A ladder of bounds on the lowest ¹Ag, ³B₂u and ¹B₂u levels of He₂H₂⁴⁺ (60° rhombus, R = 2.5 bohr)

Two electrons move in the continuum around fixed nuclei: H(1), He(1), H(2) and He(2) go round a rhombus of side R, whose angle at H(1) is 60°, where R = 2.5. In atomic units Ĥ = h₁ + h₂ + 1/r₁₂, with h = −∇²/2 − 1/r_H(1) − 2/r_He(1) − 1/r_H(2) − 2/r_He(2). Energies omit the nuclear repulsion, 4·2/2.5 + 4/2.5 + 1/4.33 ≈ 5.031. The point group is D2h, with H(1) at (2.17, 0, 0), He(1) at (0, 1.25, 0), H(2) at (−2.17, 0, 0) and He(2) at (0, −1.25, 0). In each of the sectors ¹Ag (totally symmetric), ³B₂u (transforming like y) and ¹B₂u, the levels are E₀ ≤ E₁ ≤ …, with each multiplet counted once. Enclose E₀.

Bounds are rounded outwards (lower ones and ρ down, upper ones up). Percentage gaps come from the printed numbers.

The simplest bound unites the centres. With the hydrogen-like g_A = −∇²/2 − 6/r_A, h = (1/6)g_H(1) + (1/3)g_He(1) + (1/6)g_H(2) + (1/3)g_He(2), so dropping the repulsion and filling each g's shells gives at least −36 for singlets (1s²) and −22.5 for triplets (1s 2s). The states of h below −0.88 are counted by the eigenvalues above 1 of its Birman–Schwinger kernel. Expanding that in 2024 Sturmians, with a bound on the rest, shows that eigenvalue number 28 is at most 0.98, so there are only 27: 7×ag + 5×b₂u + 4×b₃u + 4×b₁u + 2×b₁g + 2×b₃g + 2×b₂g + au. Gaussian orbitals |i⟩ approximate those, and b₃u + 2×b₂u + 2×ag + b₁g + b₂g + b₃g more allow for correlation. Bounds on their residuals prove h ≥ Σ eᵢ|i⟩⟨i| − 0.88(1 − P), where P projects on all 35. These are the main ones used below, with their radius about the centre of charge, their mean inverse distance from each kind of centre (which shows where they sit) and their e:

orbital | √⟨r²⟩ | ⟨1/r_H(1)⟩ | ⟨1/r_He(1)⟩ | e
1ag | 1.38 | 0.42 | 1.15 | −3.732
1b₂u | 1.49 | 0.40 | 1.26 | −3.510
2ag | 2.09 | 0.66 | 0.61 | −2.264
3ag | 2.3 | 0.45 | 0.56 | −1.849
2b₂u | 3.0 | 0.33 | 0.48 | −1.553

¹Ag has 9·10/2 (ag⊗ag) + 7·8/2 (b₂u⊗b₂u) + 5·6/2 (b₃u⊗b₃u) + 4·5/2 (b₁u⊗b₁u) + 3·4/2 (b₁g⊗b₁g) + 3·4/2 (b₃g⊗b₃g) + 3·4/2 (b₂g⊗b₂g) + 1·2/2 (au⊗au) = 117 configurations. ³B₂u has 9·7 (ag⊗b₂u) + 5·3 (b₃u⊗b₁g) + 4·3 (b₁u⊗b₃g) + 3·1 (b₂g⊗au) = 93 configurations. ¹B₂u has 9·7 (ag⊗b₂u) + 5·3 (b₃u⊗b₁g) + 4·3 (b₁u⊗b₃g) + 3·1 (b₂g⊗au) = 93 configurations. Without repulsion a configuration has its bare energy, the sum of its e. A state with an electron outside P is only known to lie above −3.732 − 0.88 = −4.612, a ceiling on every bound from these orbitals. Bazley's projection restores part of the repulsion: by Cauchy–Schwarz, 1/r₁₂ is at least the operator that is (Q r₁₂ Q)⁻¹ on a set Q of configurations and 0 elsewhere, so that replacement lowers every level.

Alone in Q, a configuration is lifted by 1/⟨r₁₂⟩, which is less than its true ⟨1/r₁₂⟩, while the others stay at their bare energies. The lowest few are:

sector | configuration | bare | ⟨r₁₂⟩ | bare + 1/⟨r₁₂⟩ | ⟨1/r₁₂⟩
¹Ag | (1ag)² | −3.732 − 3.732 = −7.464 | 1.751 | −6.89 | 0.824
¹Ag | (1b₂u)² | −3.510 − 3.510 = −7.020 | 1.845 | −6.48 | 0.872
¹Ag | 1ag 2ag | −3.732 − 2.264 = −5.996 | 2.316 | −5.56 | 0.586
¹Ag | 1ag 3ag | −3.732 − 1.849 = −5.581 | 2.378 | −5.16 | 0.612
³B₂u | 1ag 1b₂u | −3.732 − 3.510 = −7.242 | 2.507 | −6.84 | 0.432
³B₂u | 1b₂u 2ag | −3.510 − 2.264 = −5.774 | 2.503 | −5.37 | 0.454
³B₂u | 1b₂u 3ag | −3.510 − 1.849 = −5.359 | 2.575 | −4.97 | 0.497
³B₂u | 1ag 2b₂u | −3.732 − 1.553 = −5.285 | 3.106 | −4.96 | 0.387
¹B₂u | 1ag 1b₂u | −3.732 − 3.510 = −7.242 | 1.102 | −6.33 | 1.24
¹B₂u | 1b₂u 2ag | −3.510 − 2.264 = −5.774 | 2.314 | −5.34 | 0.590
¹B₂u | 1b₂u 3ag | −3.510 − 1.849 = −5.359 | 2.382 | −4.94 | 0.573
¹B₂u | 1ag 2b₂u | −3.732 − 1.553 = −5.285 | 3.080 | −4.96 | 0.444

With Q made of all configurations of the lowest orbitals (36 s in all), each sector's first two levels are bounded as follows:

orbitals | size of Q in ¹Ag | E₀ ≥ | E₁ ≥ | size of Q in ³B₂u | E₀ ≥ | E₁ ≥ | size of Q in ¹B₂u | E₀ ≥ | E₁ ≥
1 | 1 | −7.020 | −6.893 | 0 | −7.242 | −5.774 | 0 | −7.242 | −5.774
2 | 2 | −6.914 | −6.257 | 1 | −6.844 | −5.774 | 1 | −6.335 | −5.774
3 | 3 | −6.913 | −6.256 | 1 | −6.844 | −5.774 | 1 | −6.335 | −5.774
4 | 5 | −6.913 | −6.242 | 2 | −6.842 | −5.372 | 2 | −6.316 | −5.359
6 | 9 | −6.901 | −6.233 | 3 | −6.831 | −5.372 | 3 | −6.315 | −5.313
9 | 13 | −6.901 | −6.220 | 8 | −6.829 | −5.369 | 8 | −6.300 | −5.309
13 | 23 | −6.899 | −6.213 | 12 | −6.829 | −5.368 | 12 | −6.291 | −5.307
27 | 73 | −6.896 | −6.200 | 53 | −6.826 | −5.359 | 53 | −6.278 | −5.294
31 | 101 | −6.889 | −6.185 | 74 | −6.822 | −5.352 | 74 | −6.260 | −5.282
35 | 117 | −6.889 | −6.161 | 93 | −6.821 | −5.350 | 93 | −6.234 | −5.276

For a normalized ψ of K symmetrized correlated Gaussians, λ = ⟨Ĥ⟩ is an upper bound and r = (Ĥ − λ)ψ is the residual. If λ < ρ ≤ E₁, then (Ĥ − E₀)(Ĥ − ρ) ≥ 0, which gives Temple's E₀ ≥ λ − ‖r‖²/(ρ − λ). Even with half its kinetic energy, h is certified to stay above −6.7. So with T the electrons' kinetic energy and any s > 0, Ĥ + c ≥ (T + s)/2 for c = 13.4 + s/2. Dividing the product by Ĥ + c discounts the residual's short wavelengths, and gives the weighted bound E₀ ≥ λ − μ(ρ + c)/(ρ − λ) for a certified μ ≥ 2⟨r|(T + s)⁻¹|r⟩. Both norms are rounded up far enough to cover the rounding of λ.

¹Ag has ρ = −6.161, s = 2 and c = 14.4:

K | λ | ‖r‖² | μ | Temple's bound | weighted bound | seconds
4 | −6.838 | 5.54 | 0.0678 | −15.03 | −7.664 | 0.2
8 | −6.865 | 2.62 | 0.0181 | −10.59 | −7.077 | 0.5
16 | −6.8725 | 1.60 | 0.00379 | −9.13 | −6.9164 | 1.3
32 | −6.87392 | 0.792 | 0.000579 | −7.99 | −6.88062 | 2.9
64 | −6.874118 | 0.318 | 5.92×10⁻⁵ | −7.321 | −6.874802 | 8.7
128 | −6.8741380 | 0.106 | 5.52×10⁻⁶ | −7.023 | −6.8742018 | 28
256 | −6.87413967 | 0.0657 | 8.53×10⁻⁷ | −6.9663 | −6.87414953 | 120

In the last row ρ − λ = 0.71313967, so the weighted bound subtracts 8.53×10⁻⁷·8.239/0.71313967 ≤ 0.00000986.

³B₂u has ρ = −5.35, s = 5 and c = 15.9:

K | λ | ‖r‖² | μ | Temple's bound | weighted bound | seconds
2 | −6.724 | 8.62 | 0.167 | −13.00 | −8.007 | 0.1
4 | −6.789 | 5.74 | 0.0429 | −10.78 | −7.104 | 0.3
8 | −6.8079 | 2.62 | 0.00569 | −8.61 | −6.8491 | 0.7
16 | −6.81068 | 1.25 | 0.00137 | −7.667 | −6.82058 | 1.5
32 | −6.81133 | 0.678 | 0.000181 | −7.276 | −6.81264 | 3.1
64 | −6.8114078 | 0.207 | 1.38×10⁻⁵ | −6.954 | −6.8115075 | 10
128 | −6.8114130 | 0.0887 | 1.72×10⁻⁶ | −6.8722 | −6.8114255 | 33

In the last row ρ − λ = 1.4614130, so the weighted bound subtracts 1.72×10⁻⁶·10.55/1.4614130 ≤ 0.0000125.

¹B₂u has ρ = −5.276, s = 5 and c = 15.9:

K | λ | ‖r‖² | μ | Temple's bound | weighted bound | seconds
4 | −6.113 | 4.42 | 0.0525 | −11.40 | −6.780 | 0.3
8 | −6.135 | 2.20 | 0.0182 | −8.70 | −6.361 | 0.7
16 | −6.1464 | 1.49 | 0.00561 | −7.86 | −6.2149 | 1.3
32 | −6.14905 | 0.747 | 0.000813 | −7.005 | −6.15895 | 3.0
64 | −6.14941 | 0.333 | 8.29×10⁻⁵ | −6.531 | −6.15042 | 9.4
128 | −6.149444 | 0.130 | 8.55×10⁻⁶ | −6.299 | −6.149548 | 31
256 | −6.1494472 | 0.0596 | 1.11×10⁻⁶ | −6.2177 | −6.1494608 | 140

In the last row ρ − λ = 0.8734472, so the weighted bound subtracts 1.11×10⁻⁶·10.624/0.8734472 ≤ 0.0000136.

Here are the lower bounds together. In brackets is each one's gap to the best upper bound, relative to the ionization energy (the ion's ground energy, from a separate trial function, less this level's upper bound: −3.729 + 6.874 = 3.145 for ¹Ag, −3.729 + 6.811 = 3.082 for ³B₂u, −3.729 + 6.149 = 2.420 for ¹B₂u).

method | ¹Ag | ³B₂u | ¹B₂u
united centres | −36 (926%) | −22.5 (509%) | −36 (1233%)
bare | −7.464 (19%) | −7.242 (14%) | −7.242 (45%)
Bazley, one configuration | −7.020 (4.6%) | −6.844 (1.1%) | −6.335 (7.7%)
Bazley, 35 orbitals | −6.889 (0.47%) | −6.821 (0.31%) | −6.234 (3.5%)
Temple | −6.9663 (2.9%) | −6.8722 (2.0%) | −6.2177 (2.8%)
weighted | −6.87414953 (0.00031%) | −6.8114255 (0.00041%) | −6.1494608 (0.00056%)
E₀ ∈ | [−6.87414953, −6.87413967] | [−6.8114255, −6.8114130] | [−6.1494608, −6.1494472]

³B₂u − ¹Ag is in [0.06271417, 0.06273653], and the first row whose bound on ³B₂u proves that order is "Bazley, one configuration". ¹B₂u − ¹Ag is in [0.72467887, 0.72470233], and the first row whose bound on ¹B₂u proves that order is "Bazley, one configuration". Adding at least 5.030 for the centres puts ¹Ag above −1.845, at least 2.155 above separated ground-state He⁺ + He⁺ + H⁺ + H⁺ (−2 − 2 = −4). Adding at least 5.030 for the centres puts ³B₂u above −1.782, at least 2.218 above separated ground-state He⁺ + He⁺ + H⁺ + H⁺. The lowest triplet is ³B₂u, as the same methods give ³B₃u ≥ −5.710, ³Ag ≥ −5.552, ³B₁g ≥ −5.487 and at least −5.331 in every other sector. The last trial functions have these means, which are not bounds (Σ runs over the electrons, and equivalent centres are averaged):

state | kinetic energy | r₁₂ | 1/r₁₂ | Σ1/r_H(1) | Σ1/r_He(1)
¹Ag | 3.647 | 2.43 | 0.472 | 0.827 | 2.335
³B₂u | 4.042 | 2.58 | 0.417 | 0.814 | 2.411
¹B₂u | 3.073 | 1.42 | 0.939 | 0.842 | 2.119